A one-dimensional complex A₂B₂C with contact forces

The real line holds two bosons A of mass 2 and charge −1, two bosons B of mass 2 and charge 1 and one particle C of mass 9 and charge 1. H = Σpᵢ²/2mᵢ + Σgᵢⱼδ(xᵢ − xⱼ) over ten pairs (ħ = 1), with the charges' products g(AA) = 1, g(AB) = −1, g(AC) = −1, g(BB) = 1 and g(BC) = 1. Is A₂B₂C stable, and where is the bottom E of its spectrum?

Decimal bounds are rounded outwards (lower ones down, upper ones up). Percentages come from the printed bounds.

A pair of reduced mass μ has the cusp exp(−κ|x|), with κ = −μg: κ(AA) = −1 × 1 = −1, κ(AB) = 1 × 1 = 1, κ(AC) = 1 × 18/11 = 18/11, κ(BB) = −1 × 1 = −1 and κ(BC) = −1 × 18/11 = −18/11. So AB is bound at −½ × 1 × 1 = −1/2 and AC is bound at −½ × 18/11 × 1 = −9/11.

Hall–Post: the internal kinetic energy is the sum of the pairs' relative ones with weights (mᵢ + mⱼ)/17, and each weight divides that pair's energy. Dropping the AA, BB and BC repulsion leaves E ≥ −4 × (1/2)/(4/17) − 2 × (9/11)/(11/17) = −2669/242 ≥ −11.0290.

Barta: E is at least the least Hψ/ψ of any positive ψ. The product ψ of the ten cusps cancels every δ, and decays in each gap at the rate a = Σκ of the pairs spanning it. With vᵢ = −∂ᵢ ln ψ/mᵢ, the 16 orderings up to reflection have
ordering | a | v | Hψ/ψ = −Σ½mv²
AABBC | 29/11, 80/11, 29/11, 0 | −29/22, −51/22, 51/22, 29/22, 0 | −1721/121
AABCB | 29/11, 80/11, 29/11, −7/11 | −29/22, −51/22, 51/22, 4/11, −7/22 | −145/11
AACBB | 29/11, 80/11, 8/11, −7/11 | −29/22, −51/22, 8/11, 15/22, −7/22 | −1217/121
ABABC | 29/11, 0, 29/11, 0 | −29/22, 29/22, −29/22, 29/22, 0 | −841/121
ABACB | 29/11, 0, 29/11, −7/11 | −29/22, 29/22, −29/22, 4/11, −7/22 | −65/11
ABBAC | 29/11, 0, −7/11, 0 | −29/22, 29/22, 7/22, −7/22, 0 | −445/121
ABBCA | 29/11, 0, −7/11, 29/11 | −29/22, 29/22, 7/22, −4/11, 29/22 | −65/11
ABCAB | 29/11, 0, 0, −7/11 | −29/22, 29/22, 0, 7/22, −7/22 | −445/121
ABCBA | 29/11, 0, 0, 29/11 | −29/22, 29/22, 0, −29/22, 29/22 | −841/121
ACABB | 29/11, −7/11, 8/11, −7/11 | −29/22, 4/11, −15/22, 15/22, −7/22 | −37/11
ACBAB | 29/11, −7/11, 0, −7/11 | −29/22, 4/11, −7/22, 7/22, −7/22 | −29/11
BAABC | −7/11, 0, 29/11, 0 | 7/22, −7/22, −29/22, 29/22, 0 | −445/121
BAACB | −7/11, 0, 29/11, −7/11 | 7/22, −7/22, −29/22, 4/11, −7/22 | −29/11
BABAC | −7/11, 0, −7/11, 0 | 7/22, −7/22, 7/22, −7/22, 0 | −49/121
BACAB | −7/11, 0, 0, −7/11 | 7/22, −7/22, 0, 7/22, −7/22 | −49/121
BBAAC | −7/11, 8/11, −7/11, 0 | 7/22, −15/22, 15/22, −7/22, 0 | −137/121
The least value, in AABBC, proves E ≥ −1721/121 ≥ −14.2232. The rate between AC and AB₂ is −7/11, so ψ is not normalizable and is no trial state.

The v need not be a gradient. Squaring ∂ᵢ + mᵢvᵢ proves E ≥ −max Σ½mv² whenever the separation speeds of two neighbours, before and after their exchange, add up to at least −2g: −2 for AA, 2 for AB, 2 for AC, −2 for BB and −2 for BC. The optimum rounds to this, with v reversed and negated in mirror images.
ordering | v | Σ½mv²
AABBC | −0.27, −1.14, 1.13, 0.26, 0.01 | 2.71745
AABCB | −0.12, −1.12, 1.25, 0, 0 | 2.8313
AACBB | −0.43, −1.37, 0.39, 0.06, 0.02 | 2.75025
ABABC | −1.03, −0.05, −0.3, 1.26, 0.02 | 2.7428
ABACB | −1.15, −0.3, −0.67, 0.47, 0 | 2.85545
ABBAC | −1.15, 0.27, −0.7, −0.25, 0.41 | 2.70435
ABBCA | −0.84, 0.76, 0.05, −0.24, 1.11 | 2.777
ABCAB | −0.82, 0.83, −0.31, 0.55, 0.86 | 2.83585
ABCBA | −0.85, 0.84, 0, −0.84, 0.85 | 2.8562
ACABB | −1.19, −0.08, 0.17, 1.13, 0.23 | 2.8036
ACBAB | −1.2, 0.16, −0.67, 0.39, 0.8 | 2.7962
BAABC | −0.81, 0.23, −0.73, 1.24, 0.02 | 2.7813
BAACB | −1.07, 0.08, −0.92, 0.43, 0 | 2.82975
BABAC | −1.16, −0.56, −0.22, −0.18, 0.47 | 2.73405
BACAB | −1, −0.65, 0, 0.65, 1 | 2.845
BBAAC | −0.33, −1.24, 0.44, −0.54, 0.37 | 2.74775
In ABCAB, for instance, AB has 1.65 + 0.35 = 2 with BACAB, BC has −1.14 − 0.83 = −1.97 with ACBAB, CA has 0.86 + 1.14 = 2 with ABACB and AB has 0.31 + 1.69 = 2 with ABCBA. Hence E ≥ −2.8562.

For an upper bound, let the rate in a gap depend freely on the two groups that it separates: a = 2.3 for A–AB₂C, 0.86 for B–A₂BC, 2 for C–A₂B₂, 5.7 for A₂–B₂C, 1.5 for AB–ABC, 1.3 for AC–AB₂, 2.3 for B₂–A₂C and 3.6 for BC–A₂B.
ordering | probability, rounded to sum to 1 | v | Σ½mv² | contacts Σga
AABBC | 0.0047 | −1.15, −1.7, 1.05, 0.8, 2/9 | 6.177 | 2.3 − 5.7 + 3.6 + 2 = 2.2
AABCB | 0.0109 | −1.15, −1.7, 1.05, 137/450, 0.43 | 5.917 | 2.3 − 5.7 + 3.6 + 0.86 = 1.06
AACBB | 0.0170 | −1.15, −1.7, 17/45, 0.72, 0.43 | 5.558 | 2.3 − 5.7 + 2.3 + 0.86 = −0.24
ABABC | 0.0178 | −1.15, 0.4, −1.05, 0.8, 2/9 | 3.447 | −2.3 − 1.5 − 3.6 + 2 = −5.4
ABACB | 0.0414 | −1.15, 0.4, −1.05, 137/450, 0.43 | 3.187 | −2.3 − 1.5 − 3.6 + 0.86 = −6.54
ABBAC | 0.0493 | −1.15, 0.4, 0.1, −0.35, 2/9 | 1.837 | −2.3 + 1.5 − 1.3 − 2 = −4.1
ABBCA | 0.0428 | −1.15, 0.4, 0.1, −1/9, 1.15 | 2.871 | −2.3 + 1.5 + 1.3 − 2.3 = −1.8
ABCAB | 0.0993 | −1.15, 0.4, 0, 0.32, 0.43 | 1.770 | −2.3 + 1.5 − 1.5 − 0.86 = −3.16
ABCBA | 0.0186 | −1.15, 0.4, 0, −0.4, 1.15 | 2.965 | −2.3 + 1.5 + 1.5 − 2.3 = −1.6
ACABB | 0.0747 | −1.15, 1/9, −0.5, 0.72, 0.43 | 2.331 | −2.3 − 1.3 − 2.3 + 0.86 = −5.04
ACBAB | 0.1146 | −1.15, 1/9, −0.1, 0.32, 0.43 | 1.675 | −2.3 + 1.3 − 1.5 − 0.86 = −3.36
BAABC | 0.0476 | −0.43, −0.32, −1.05, 0.8, 2/9 | 2.252 | −0.86 + 1.5 − 3.6 + 2 = −0.96
BAACB | 0.1107 | −0.43, −0.32, −1.05, 137/450, 0.43 | 1.992 | −0.86 + 1.5 − 3.6 + 0.86 = −2.1
BABAC | 0.1318 | −0.43, −0.32, 0.1, −0.35, 2/9 | 0.6420 | −0.86 − 1.5 − 1.3 − 2 = −5.66
BACAB | 0.1328 | −0.43, −0.32, 0, 0.32, 0.43 | 0.5746 | −0.86 − 1.5 − 1.5 − 0.86 = −4.72
BBAAC | 0.0860 | −0.43, −0.72, 0.5, −0.35, 2/9 | 1.298 | 0.86 − 2.3 + 1.3 − 2 = −2.14
The unrounded entries give E ≤ −1.7762, and sums of 3, 8 and 24 such functions, with identical particles told apart and then symmetrized, give −1.8286, −1.9276 and −1.9784 (4.1 s).

Against E ≤ −1.9784, relative gaps are 457% for Hall–Post, 619% for Barta and 44% for the unrounded v, whose bound is −2.8406 (50 ms). Dropping the AA repulsion lowers that to −3.523. Dropping the BB repulsion lowers that to −3.170. Dropping the BC repulsion lowers that to −3.490.

The same bound on the fragments gives thresholds of at least −2.1181 for B + A₂BC, at least −1.7943 for AB + ABC, at least −1.7071 for AC + AB₂, at least −1.6589 for A + AB₂C, at least −1.5742 for C + A₂B₂, at least −1.2174 for B₂ + A₂C, at least −0.8889 for BC + A₂B and 0 for A₂ + B₂C. The upper bound is not below the value for B + A₂BC, so stability is left open.